Two-dimensional BHe⁶⁺ at a bond length of 0.8, odd in x: a moment bootstrap for the energy, and which identities to add

An electron moves in the xz plane around two fixed nuclei on the z axis: A, of charge 5, at z = −0.4, and B, of charge 2, at z = 0.4. The boron nucleus is A, not B. The electron's distances are a from A and b from B. E is the lowest level that is odd in x. In atomic units, without the constant Coulomb energy between A and B,
  H = −∇²/2 + V, with V = −5/a − 2/b.
A large variational calculation gives E ≈ −7.92650 (computed), and the continuum for this symmetry starts at 0. The task is to prove a lower bound without a basis set.

Use the elliptic coordinates λ = 5(a + b)/4 and μ = 5(a − b)/4, and let p = λ² − μ², so that λ ≥ 1, −1 ≤ μ ≤ 1 and V = 15μ/(2p) − 35λ/(2p). The lowest state is unique and has no nodes beyond those that its symmetry forces, so it is χ times a function of λ and μ, where χ = x. As ∇²χ = 0, ∇²(χf) = χΔf, where Δf = ∇²f + 2∇χ·∇f/χ. Then
  |∇λ|² = 25(λ² − 1)/(4p), |∇μ|² = 25(1 − μ²)/(4p), ∇λ·∇μ = 0, Δλ = 75λ/(4p), Δμ = −75μ/(4p).

Let ψ be the lowest state, ⟨X⟩ the mean of X with weight |ψ|², and g = ∇ ln(ψ/χ). For any function f, ⟨f(H − E)⟩ = 0, which after integrating by parts reads
  ⟨f|g|²/2 + f(V − E) − Δf/4⟩ = 0.
For any vector field Y, integrating by parts gives
  ⟨Y·g + div Y/2⟩ = 0,
where div includes the weight |χ|², so that div(h∇v) = ∇h·∇v + hΔv. Here Y and ∇f must stay bounded near the charges, have no jumps, and grow at most like a power, so that no boundary term is left. The bootstrap keeps a few of these identities, forgets that they come from a wave function, and allows any probability distribution of the configuration and of g that satisfies them. The bound is the lowest energy of any allowed distribution. An identity that this distribution already satisfies can't improve it alone. One that it violates may not either, if other distributions tie with it. To prove a bound, add the identities with multipliers, so that f and Y become sums. Completing the square in g gives
  ⟨f(V − E) − Δf/4 + div Y/2 − |Y|²/(2f)⟩ ≤ 0, provided that f ≥ 0.
So if the function in these brackets is nowhere negative with E₀ in place of E, then (E − E₀)⟨f⟩ ≥ 0, and E ≥ E₀. “Proved” means that this was verified rigorously for all configurations by Bernstein subdivision. Proved bounds are rounded down, and the gaps and their percentages come from the bounds and E as printed. Limits are for ε → 0⁺, and a vanishing probability can still add to a mean that is large there. The distributions are rounded, so they meet even the kept identities only to within about 3% of their terms.

Each round scans a list of 28 simple identities for single additions, taking each f with its matching Y. It also looks for groups, by adding all the identities up to some degree and, if they gain, dropping the least useful in turn. It sets aside additions that gain too little, are numerically doubtful, or would bring more than 6 new identities or 17 in all. Of the rest it keeps the one with the largest estimate of ln(old gap/new gap)/(n + 1), even if another has a better bound. Here n is the number of identities added, and the gap is to the computed E. Any other additions shown are picked afterwards, and only if their bounds are worse and don't nearly tie. The tests on the distributions also come afterwards, and play no part in the choice.

Start with (1) and (2):
  (1) f = 1: ⟨|g|²⟩/2 + 15⟨μ/p⟩/2 − 35⟨λ/p⟩/2 − E = 0.
  (2) Y = ∇λ: ⟨∇λ·g⟩ + 75⟨λ/p⟩/8 = 0.
With f = 1 and Y = 2.67∇λ, E ≥ −22.3 is proved, which leaves a gap of 14 to the computed E.
The allowed distribution with the lowest energy is about this one (computed), which no wave function has:
  probability 1 at λ = 1/ε + 1, μ = 0 (far away, in the midplane), with g = −2.67∇λ
  probability 3.6ε at λ = 1, μ = ε − 1 (at A), with g = −2.67∇λ

Round 1. Some of the candidate identities, tested on this distribution with E = −22.3:
  (3) Y = μ∇μ: ⟨μ∇μ·g⟩ + 25⟨1/p⟩/8 − 25⟨μ²/p⟩/2 = 0.
    Here the left side is 0 + 5.6 − 22.5 ≈ −16.9.
  (4) Y = ∇μ: ⟨∇μ·g⟩ − 75⟨μ/p⟩/8 = 0.
    Here the left side is 0 + 16.9 ≈ 16.9.
  (5) Y = μ∇λ: ⟨μ∇λ·g⟩ + 75⟨λμ/p⟩/8 = 0.
    Here the left side is 0 − 16.9 ≈ −16.9.
  (6) f = μ: ⟨μ|g|²⟩/2 + 75⟨μ/p⟩/16 − 35⟨λμ/p⟩/2 + 15⟨μ²/p⟩/2 − E⟨μ⟩ = 0.
    Here the left side is 0 − 8.4 + 31.5 + 13.5 + 0 ≈ 36.6.
  (7) f = λ: ⟨λ|g|²⟩/2 − 75⟨λ/p⟩/16 − 35⟨λ²/p⟩/2 + 15⟨λμ/p⟩/2 − E⟨λ⟩ = 0.
    Here the left side tends to +∞.
  (8) Y = λ∇λ: ⟨λ∇λ·g⟩ + 25⟨λ²/p⟩/2 − 25⟨1/p⟩/8 = 0.
    Here the left side tends to −∞.
Adding identities to those kept so far would give (computed):
  (3): E ≥ −9.3
  (4): E ≥ −10.9
  (5): no gain (meaning under about 1% of what is left to gain)
  (5) and (6): E ≥ −18.8
  (7) and (8): E ≥ −19.2
Keep (3). With f = 1 and Y = 1.67∇λ − 1.3μ∇μ, E ≥ −9.32 is proved, which leaves a gap of 1.4.
The allowed distribution with the lowest energy is about this one (computed), which no wave function has:
  probability 1 at λ = 1.55, μ = −0.64 (0.36 from A), with g = −1.67∇λ − 0.832∇μ

Round 2. Some of the candidate identities, tested on this distribution with E = −9.32:
  (7) as above.
    Here the left side is 10.5 − 3.6 − 21.1 − 3.7 + 14.4 ≈ −3.5.
  (8) as above.
    Here the left side is −11.4 + 15.1 − 1.6 ≈ 2.1.
  (4) as above.
    Here the left side is −1.54 + 3.01 ≈ 1.47.
Adding identities to those kept so far would give (computed):
  (7) and (8): no gain
  (4): E ≥ −8.21
Keep (4). With f = 1 and Y = 1.52∇λ + (0.85 − 0.44μ)∇μ, E ≥ −8.22 is proved, which leaves a gap of 0.29.
The allowed distribution with the lowest energy is about this one (computed), which no wave function has:
  probability 0.912 at λ = 1.61, μ = −0.61 (0.40 from A), with g = −1.52∇λ − 1.12∇μ
  probability 0.088 at λ = 1.62, μ = 1 (on the axis, 0.25 from B), with g = −1.52∇λ − 0.41∇μ

Round 3. Some of the candidate identities, tested on this distribution with E = −8.22:
  (9) Y = λ∇μ: ⟨λ∇μ·g⟩ − 75⟨λμ/p⟩/8 = 0.
    Here the left side is −2.91 + 2.96 ≈ 0.05.
  (10) Y = μ²∇μ: ⟨μ²∇μ·g⟩ + 25⟨μ/p⟩/4 − 125⟨μ³/p⟩/8 = 0.
    Here the left side is −0.67 − 1.23 + 0.61 ≈ −1.29.
  (11) f = μ²: ⟨μ²|g|²⟩/2 − 25⟨1/p⟩/8 + 25⟨μ²/p⟩/2 − 35⟨λμ²/p⟩/2 + 15⟨μ³/p⟩/2 − E⟨μ²⟩ = 0.
    Here the left side is 2.77 − 1.45 + 2.59 − 5.84 − 0.29 + 3.51 ≈ 1.29.
  (12) Y = μ²∇λ: ⟨μ²∇λ·g⟩ + 75⟨λμ²/p⟩/8 = 0.
    Here the left side is −3.15 + 3.13 ≈ −0.02.
  (5) as above.
    Here the left side is 2.95 − 2.96 ≈ −0.01.
Adding identities to those kept so far would give (computed):
  (9): no gain
  (10): E ≥ −8.042
  (11) and (12): E ≥ −8.076
  (5): no gain
Keep (10). With f = 1 and Y = 1.49∇λ + (0.94 − 0.42μ − 0.14μ²)∇μ, E ≥ −8.046 is proved, which leaves a gap of 0.12.
The allowed distribution with the lowest energy is about this one (computed), which no wave function has:
  probability 0.807 at λ = 1.62, μ = −0.37 (0.50 from A), with g = −1.49∇λ − 1.08∇μ
  probability 0.16 at λ = 1.62, μ = −1 (on the axis, 0.25 from A), with g = −1.49∇λ − 1.22∇μ
  probability 0.033 at λ = 1.6, μ = 1 (on the axis, 0.24 from B), with g = −1.49∇λ − 0.38∇μ

Round 4. Some of the candidate identities, tested on this distribution with E = −8.046:
  (13) Y = μ³∇μ: ⟨μ³∇μ·g⟩ + 75⟨μ²/p⟩/8 − 75⟨μ⁴/p⟩/4 = 0.
    Here the left side is 0.10 + 1.54 − 2.36 ≈ −0.72.
  (9) as above.
    Here the left side is −3.06 + 3.00 ≈ −0.06.
  (5) as above.
    Here the left side is 3.00 − 3.00 ≈ 0.00.
  (6) as above.
    Here the left side is −2.61 − 0.93 + 5.60 + 1.23 − 3.42 ≈ −0.13.
  (7) as above.
    Here the left side is 9.7 − 3.4 − 20.4 − 2.4 + 13.0 ≈ −3.5.
  (8) as above.
    Here the left side is −10.9 + 14.6 − 1.4 ≈ 2.3.
Adding identities to those kept so far would give (computed):
  (13): E ≥ −8.024
  (9): no gain
  (5): no gain
  (5) and (6): E ≥ −8.034
  (7) and (8): E ≥ −8.039
Keep (13). With f = 1 and Y = 1.49∇λ + (0.947 − 0.405μ − 0.16μ² − 0.03μ³)∇μ, E ≥ −8.026 is proved, which leaves a gap of 0.10.
The allowed distribution with the lowest energy is about this one (computed), which no wave function has:
  probability 0.57 at λ = 1.62, μ = −0.39 (0.49 from A), with g = −1.49∇λ − 1.08∇μ
  probability 0.28 at λ = 1.62, μ = −0.87 (0.30 from A), with g = −1.49∇λ − 1.2∇μ
  probability 0.15 at λ = 1.62, μ = 0.47 (0.46 from B), with g = −1.49∇λ − 0.718∇μ

Round 5. Some of the candidate identities, tested on this distribution with E = −8.026:
  (8) as above.
    Here the left side is −10.9 + 14.5 − 1.4 ≈ 2.2.
  (11) as above.
    Here the left side is 2.08 − 1.38 + 2.03 − 4.60 − 0.79 + 2.66 ≈ 0.00.
  (14) f = λ²: ⟨λ²|g|²⟩/2 + 25⟨1/p⟩/8 − 25⟨λ²/p⟩/2 − 35⟨λ³/p⟩/2 + 15⟨λ²μ/p⟩/2 − E⟨λ²⟩ = 0.
    Here the left side is 15.6 + 1.4 − 14.5 − 33.0 − 3.8 + 21.1 ≈ −13.2.
  (7) as above.
    Here the left side is 9.6 − 3.4 − 20.3 − 2.3 + 13.0 ≈ −3.4.
  (6) as above.
    Here the left side is −2.54 − 0.90 + 5.42 + 1.22 − 3.17 ≈ 0.03.
  (5) as above.
    Here the left side is 2.89 − 2.90 ≈ −0.01.
Adding identities to those kept so far would give (computed):
  (8), (11) and (14): E ≥ −7.938
  (7) and (8): E ≥ −8.020
  (5) and (6): no gain
Keep (8), (11) and (14). Leaving one of them out would give, for example (computed):
  (11) and (14) alone: no gain
  (8) and (14) alone: E ≥ −7.951
With f = 1 + 0.0076λ² + 0.012μ² and Y = (1.39604 + 0.086λ)∇λ + (0.96 − 0.3992μ − 0.152μ² − 0.035μ³)∇μ, E ≥ −7.9384 is proved, which leaves a gap of 0.012.
The allowed distribution with the lowest energy is about this one (computed), which no wave function has:
  probability 0.347 at λ = 1.38, μ = −0.32 (0.42 from A), with g = −1.49∇λ − 1.06∇μ
  probability 0.32 at λ = 2.72, μ = −0.54 (0.87 from A), with g = −1.54∇λ − 1.07∇μ
  probability 0.26 at λ = 1.5, μ = −0.85 (0.26 from A), with g = −1.49∇λ − 1.18∇μ
  probability 0.073 at λ = 1.24, μ = 0.5 (0.30 from B), with g = −1.48∇λ − 0.708∇μ

Round 6. Some of the candidate identities, tested on this distribution with E = −7.9384:
  (9) as above.
    Here the left side is −2.92 + 3.12 ≈ 0.20.
  (15) Y = λμ∇μ: ⟨λμ∇μ·g⟩ + 25⟨λ/p⟩/8 − 25⟨λμ²/p⟩/2 = 0.
    Here the left side is 1.15 + 2.23 − 3.31 ≈ 0.07.
  (16) Y = λ²∇μ: ⟨λ²∇μ·g⟩ − 75⟨λ²μ/p⟩/8 = 0.
    Here the left side is −4.83 + 5.43 ≈ 0.60.
  (5) as above.
    Here the left side is 3.56 − 3.12 ≈ 0.44.
Adding identities to those kept so far would give (computed):
  (9): E ≥ −7.9355
  (15): E ≥ −7.9378
  (16): E ≥ −7.9352
  (5): E ≥ −7.9360
Keep (16). With f = 1 + 0.009λ² + 0.0053μ² and Y = (1.38536 + 0.095λ)∇λ + (0.9482 − 0.402μ + 0.007λ² − 0.156μ² − 0.033μ³)∇μ, E ≥ −7.9354 is proved, which leaves a gap of 0.0089.
The allowed distribution with the lowest energy is left out, because once rounded it would make an addition that gains look useless.

Round 7. Some of the candidate identities:
  (17) Y = λ²∇λ: ⟨λ²∇λ·g⟩ + 125⟨λ³/p⟩/8 − 25⟨λ/p⟩/4 = 0.
  (18) f = λ³: ⟨λ³|g|²⟩/2 + 75⟨λ/p⟩/8 − 375⟨λ³/p⟩/16 − 35⟨λ⁴/p⟩/2 + 15⟨λ³μ/p⟩/2 − E⟨λ³⟩ = 0.
  (19) Y = λ³∇μ: ⟨λ³∇μ·g⟩ − 75⟨λ³μ/p⟩/8 = 0.
  (20) Y = λ³∇λ: ⟨λ³∇λ·g⟩ + 75⟨λ⁴/p⟩/4 − 75⟨λ²/p⟩/8 = 0.
Adding identities to those kept so far would give (computed):
  (7): E ≥ −7.9351
  (15): E ≥ −7.9350
  (7), (9), (17), (18), (19) and (20): E ≥ −7.9315
  (9): no gain
  (5): E ≥ −7.9351
Keep (7), (9), (17), (18), (19) and (20). Leaving one of them out would give, for example (computed):
  (7), (9), (17), (18) and (19) alone: E ≥ −7.9347
  (7), (9), (17), (18) and (20) alone: E ≥ −7.9335
With f = 1 + 0.35λ − 0.1732λ² + 0.0001μ² + 0.02762λ³ and Y = (1.51395 + 0.4859λ − 0.25λ² + 0.044λ³)∇λ + (0.9239 + 0.36λ − 0.4892μ − 0.177λ² − 0.196μ² + 0.028λ³ − 0.04μ³)∇μ, E ≥ −7.9318 is proved, which leaves a gap of 0.0053.
One more round was tried, but did not end in a better proved bound.

With 16 identities, the gap is 0.037% of the first one, and 0.067% of the binding energy.